Building a superpotential for a Song–Lin-type potential for strangeonium, one function at a time

In the continuum in three dimensions, H = −2∇² + V(r), in GeV and GeV⁻¹, for two quarks of mass 0.5, with V(r) = −0.6/√r + 0.5√r. Bound the lowest level E with ℓ = 2 and with ℓ = 4 by factorizing H. Errors are relative to the kinetic energy.

Bounds are rounded outwards (lower ones down, upper ones up). Errors come from the printed numbers, unless stated otherwise.

For ℓ = 2 and any φ(r), let A = d/dr − 3/r + φ. On reduced radial functions H = 2A†A + L, where L = V + 2(φ′ + 6φ/r − φ²), so E ≥ inf L (Barta), as A†A ≥ 0. If the solution of Au = 0 has a finite norm and energy, it gives the upper bound ⟨L⟩. Maximizing inf L is a convex problem. Of 29 candidate terms, each step adds the one that does best and can be rounded and proved in interval arithmetic, with near ties going to the shorter formula. A few of the others, picked by rank, are compared with it, using unrounded and uncertified optima. The tables give each step's bounds, L at a few radii, and the time to round and prove the lower bound. Errors are measured from the middle of the node count's interval.

1. Alone, r^(1/4) leaves an error of 9.2%. Using a constant instead would make it 1.9 times as large, and using 1/(20 + r) instead would make it 2.8 times as large. With φ = 0.27r^(1/4), L = 3.375/r^(3/4) − 0.6/√r + 0.3542√r ≥ 1.494, tightest at r ≈ 7.1. Here u = r³ exp(−0.216r^(5/4)).
2. Adding r/(400 + r²) removes 94% of the error. That gain would be 97% as large with r/√(400 + r²), 4.9% with 1/(10 + r) and under 1% with 1/r. With φ = 0.12r^(1/4) + 14.85r/(400 + r²), L = 1.5/r^(3/4) − 0.6/√r + 0.4712√r + 207.9/(400 + r²) − 7.128r^(5/4)/(400 + r²) − 500.445r²/(400 + r²)² ≥ 1.5282, tightest at r ≈ 4.7 and 8.9. Here u = r³ (400 + r²)^(−7.425) exp(−0.096r^(5/4)).
3. Adding r e^(−0.04r²) removes 61% of the error. That gain would be 44% as large with r/√(400 + r²), 3.3% with 1/(20 + r) and under 1% with 1/r. With φ = 0.08r^(1/4) + 18.46r/(400 + r²) + 0.0089r e^(−0.04r²), φ′ = 0.02/r^(3/4) − 18.46(20 + r)(r − 20)/(400 + r²)² + 0.000356(25 − 2r²)e^(−0.04r²) and L ≥ 1.52961, tightest at r ≈ 6.2 and 9.6.

A validated node count gives 1.5304989 < E < 1.5304990, with a kinetic energy near 0.397.
step | lower | error | upper | error | L(3) | L(5.2) | L(7.4) | L(10) | time
1 | 1.494 | 9.2% | 1.5343 | 0.96% | 1.748 | 1.525 | 1.495 | 1.531 | 10 ms
2 | 1.5282 | 0.58% | 1.530599 | 0.025% | 1.5403 | 1.5286 | 1.5289 | 1.5292 | 40 ms
3 | 1.52961 | 0.22% | 1.530547 | 0.012% | 1.52971 | 1.52984 | 1.52975 | 1.52972 | 80 ms

Refitting without one term multiplies the final unrounded error by ∞ (r^(1/4)), 10 (r/(400 + r²)) and 2.6 (r e^(−0.04r²)). At step 3 the dual optimum (uncertified), the lowest-energy distribution that these terms can't rule out, puts probabilities 0.06, 0.47 and 0.47 at r ≈ 3.0, 6.1 and 9.6. Its ⟨r⟩ ≈ 7.56 and ⟨V⟩ ≈ 1.13 compare with the true 7.58 and 1.13.

For ℓ = 4, L = V + 2(φ′ + 10φ/r − φ²).

1. Alone, r^(1/4) leaves an error of 6.0%. Using a constant instead would make it 1.8 times as large, and using 1/(50 + r) instead would make it 2.4 times as large. With φ = 0.26r^(1/4), L = 5.33/r^(3/4) − 0.6/√r + 0.3648√r ≥ 1.91, tightest at r ≈ 11. Here u = r⁵ exp(−0.208r^(5/4)).
2. Adding r/√(400 + r²) removes 97% of the error. That gain would be 99% as large with r e^(−0.02r). With φ = 0.11r^(1/4) + 0.572r/√(400 + r²), L = 2.255/r^(3/4) − 0.6/√r + 0.4758√r + 12.584/√(400 + r²) − 0.25168r^(5/4)/√(400 + r²) − 0.654368r²/(400 + r²) − 1.144r²/(400 + r²)^(3/2) ≥ 1.93698, tightest at r ≈ 13. Here u = r⁵ exp(−0.088r^(5/4) − 0.572√(400 + r²)).
3. Adding r/√(4 + r²) removes 31% of the error. That gain would be 76% as large with r e^(−0.02r). With φ = 0.4r^(1/4) + 0.25r/√(400 + r²) − 0.3785r/√(4 + r²), φ′ = 0.1/r^(3/4) + 100/(400 + r²)^(3/2) − 1.514/(4 + r²)^(3/2) and L ≥ 1.93721, tightest at r ≈ 8.4 and 14.

A validated node count gives 1.93773331 < E < 1.93773332, with a kinetic energy near 0.461.
step | lower | error | upper | error | L(5) | L(8.4) | L(11) | L(14) | L(20) | time
1 | 1.91 | 6.0% | 1.9410 | 0.71% | 2.141 | 1.931 | 1.911 | 1.941 | 2.061 | 10 ms
2 | 1.93698 | 0.16% | 1.937744 | 0.0023% | 1.94737 | 1.93717 | 1.93729 | 1.93716 | 1.9533 | 40 ms
3 | 1.93721 | 0.11% | 1.9377394 | 0.0013% | 1.9534 | 1.93722 | 1.93742 | 1.93724 | 1.94280 | 90 ms

At step 3 the dual optimum (uncertified), the lowest-energy distribution that these terms can't rule out, puts probabilities 0.54 and 0.46 at r ≈ 8.60 and 14.2. Its ⟨r⟩ ≈ 11.2 and ⟨V⟩ ≈ 1.47 compare with the true 11.2 and 1.48.

These factorizations alone put the excitation energy between 0.4066 and 0.4082.